A moment hierarchy for V₁₅Cr₁₀ as an elongated pentagonal cupola

Sites 1…10, 21…25 are V⁴⁺ (s = 1/2); sites 11…20 are Cr³⁺ (s = 3/2). H = Σ J Sᵢ·Sⱼ over 45 bonds (model values, cm⁻¹):
J = 60 on the path 1–2–…–10, the path 21–22–…–25, 1–10, 1–21, 2–21, 3–22, 4–22, 5–23, 6–23, 7–24, 8–24, 9–25, 10–25, 21–25
J = 12 on 11–12, 11–20, 12–13, 13–14, 14–15, 15–16, 16–17, 17–18, 18–19, 19–20
J = 10 on 1–11, 2–12, 3–13, 4–14, 5–15, 6–16, 7–17, 8–18, 9–19, 10–20
It has 3.4×10¹⁰ states and 10 site symmetries. Enclose its ground-state energy E₀.

Bounds are rounded outwards (lower ones down, upper ones up). Gaps and percentages come from the printed bounds.

Luttinger–Tisza. As a matrix, J + diag(μ) ⪰ 0 for μ = 144.8 on {1…10}, 28.1 on {11…20} and 147.6 on {21…25}. Then H + ½Σ μSᵢ² is a sum of squares, and E₀ ≥ −½Σ μ s(s+1) = −½(10×144.8×0.75 + 10×28.1×3.75 + 5×147.6×0.75) ≥ −1346.63. With s² instead, unentangled states have ⟨H⟩ ≥ −589.38.

Or split H into solvable pieces and their symmetry images, and add up the minima. S(A) sums the spins on the sites A:
  10 S₁·S(2,10,11,21) ≥ −10×(1/2)×(3 + 1) = −20 [10 images]
  30 S₂₁·S(1,2,22,25) ≥ −30×(1/2)×(2 + 1) = −45 [5 images]
  20 S₁·S(2,10,21) ≥ −20×(1/2)×(3/2 + 1) = −25 [10 images]
  6 S₁₁·S(12,20) ≥ −6×(3/2)×(3 + 1) = −36 [10 images]
Pairs in several pieces get their full J: 2×20 + 2×10 = 60 on 1–2, 1–10; 30 + 20 + 10 = 60 on 1–21; 2×6 = 12 on 11–12, 11–20; 2×30 = 60 on 21–22 (and pairs equivalent by symmetry). So E₀ ≥ −10×20 − 5×45 − 10×25 − 10×36 = −1035. Luttinger–Tisza's optimum would make 10 S₁·S(2,10,11,21) ≈ −31, below its minimum.

Matrix-product states of spin 1/2 keeping 10, 30, 100 and 300 multiplets (35 s) certify E₀ ≤ −782.27, −801.15, −806.76 and −808.03. From below, minimize ⟨H⟩ over moments that obey ⟨O†O⟩ ≥ 0 for O in a growing span of operators, and two commutator conditions that any ground state meets. Quadratics are Sᵢ·Sⱼ, Sᵢ×Sⱼ and the symmetric traceless tensors SᵢᵃSⱼᵇ (also with i = j). Gaps are relative to the best trial energy, −808.03:
  the identity and the 25 spins, which is Luttinger–Tisza with the best μ (36 moments, <0.1 s): E₀ ≥ −1345.33, gap 66%
  + quadratics on the 45 bonds (382 moments, 0.2 s): E₀ ≥ −871.46, gap 7.8%
  + quadratics on 120 pairs within distance 2 (1802 moments, 4 s): E₀ ≥ −857.20, gap 6.1%
  + ⟨[H, Sᵢ·Sⱼ×Sₖ]⟩ = 0 on connected sites (1802 moments, 5 s): E₀ ≥ −854.80, gap 5.8%
  + ⟨[O†, [H, O]]⟩ ≥ 0 on bonds (1802 moments, 6 s): E₀ ≥ −850.81, gap 5.3%
So −34.033 ≤ E₀/25 ≤ −32.321. Entanglement gains at least −589.38 + 808.03 = 218.65 cm⁻¹, and the enclosure's width, 42.78, is 20% of that.

The quadratics gain 488.13 in reaching −857.20. That bound falls to −870.34 (3% of the gain lost) without Sᵢ·Sⱼ, falls to −929.47 (15% of the gain lost) without Sᵢ×Sⱼ and falls to −857.72 (under 1% of the gain lost) without the tensors.

Uncertified mean ⟨Sᵢ·Sⱼ⟩ in the last relaxation (trial state in brackets), for 70 of the 300 pairs:
  distance 1: −0.20 (−0.19) on 5 pairs like 1–2, −0.50 (−0.51) on 5 pairs like 1–10, −0.61 (−0.55) on 10 pairs like 1–11, −0.21 (−0.18) on 10 pairs like 1–21, −2.84 (−2.80) on 5 pairs like 11–12, −2.87 (−2.83) on 5 pairs like 11–20, −0.37 (−0.32) on 5 pairs like 21–22
  distance 2: 0.11 (0.11) on 10 pairs like 1–3
  distance 3: −0.16 (−0.11) on 5 pairs like 1–4
  distance 4: 0.14 (0.09) on 10 pairs like 1–5
The pieces' gap of 28% arises as the trial state's unrounded correlations give 10 S₁·S(2,10,11,21) ≈ −14.3 against −20, 30 S₂₁·S(1,2,22,25) ≈ −30 against −45, 20 S₁·S(2,10,21) ≈ −17.6 against −25 and 6 S₁₁·S(12,20) ≈ −33.7 against −36.

With ⟨H⟩ at most the trial energy, quadratics and commutators certify that in any ground state ⟨Sᵢ·Sⱼ⟩, averaged over the 10 pairs like 1–21, is in [−0.36, −0.04], out of [−0.75, 0.25]. Likewise S(S+1) ≤ 24.9, so the total spin is at most 9/2.